Diamagnetism and the Landau bound combined

A particle in the plane has H = Π² + V, where Π = p − A and ħ = 2m = 1. The field curl A is B = r²/2 + 4, and V = 3r². Enclose its lowest energy E₀ over all angular momenta.

Bounds are rounded outwards (lower ones down, upper ones up). Gaps and percentages come from the rounded numbers as printed.

As [Π₁, Π₂] = iB, Π² − B is a square. By the diamagnetic inequality also Π² ≥ div W − W² for any radial field W, with div W = W′ + W/r. Mixing them in shares θ and 1 − θ gives H ≥ U = V + θB + (1 − θ)(div W − W²).

θ = 1 has U = 7r²/2 + 4, and so E₀ ≥ 4.

θ = 0 with W = 5r/3 has
  U = 3r² + (10/3 − 25r²/9) = 2r²/9 + 10/3
  U − 10/3 = 2r²/9 ≥ 0
so E₀ ≥ 10/3 > 3.333.

θ = 3/4 with W = 11r/3 has
  U = 3r² + (3/4)(r²/2 + 4) + (1/4)(22/3 − 121r²/9) = r²/72 + 29/6
  U − 29/6 = r²/72 ≥ 0
so E₀ ≥ 29/6 > 4.833.

Upper bound. Take A azimuthal, of size r³/8 + 2r. Radial states see the potential r⁶/64 + r⁴/2 + 7r². The state ψ = e^(−ar²/2) has ⟨rⁿ⁺²⟩/⟨rⁿ⟩ = (n + 2)/(2a), and kinetic energy a. So ⟨H⟩ = a + 3/(32a³) + 1/a² + 7/a, which has a minimum near a = 2.78, and a = 3 gives E₀ ≤ 3 + 1/288 + 1/9 + 7/3 = 523/96 < 5.448.

So 4.833 ≤ E₀ ≤ 5.448, a gap of 14% of ⟨Π²⟩ (4.35). Numerically (uncertified) E₀ ≈ 5.4309. On the same scale the lower bounds 4.000, 3.333 and 4.833 miss it by 33%, 48% and 14%, and the upper by 0.39%.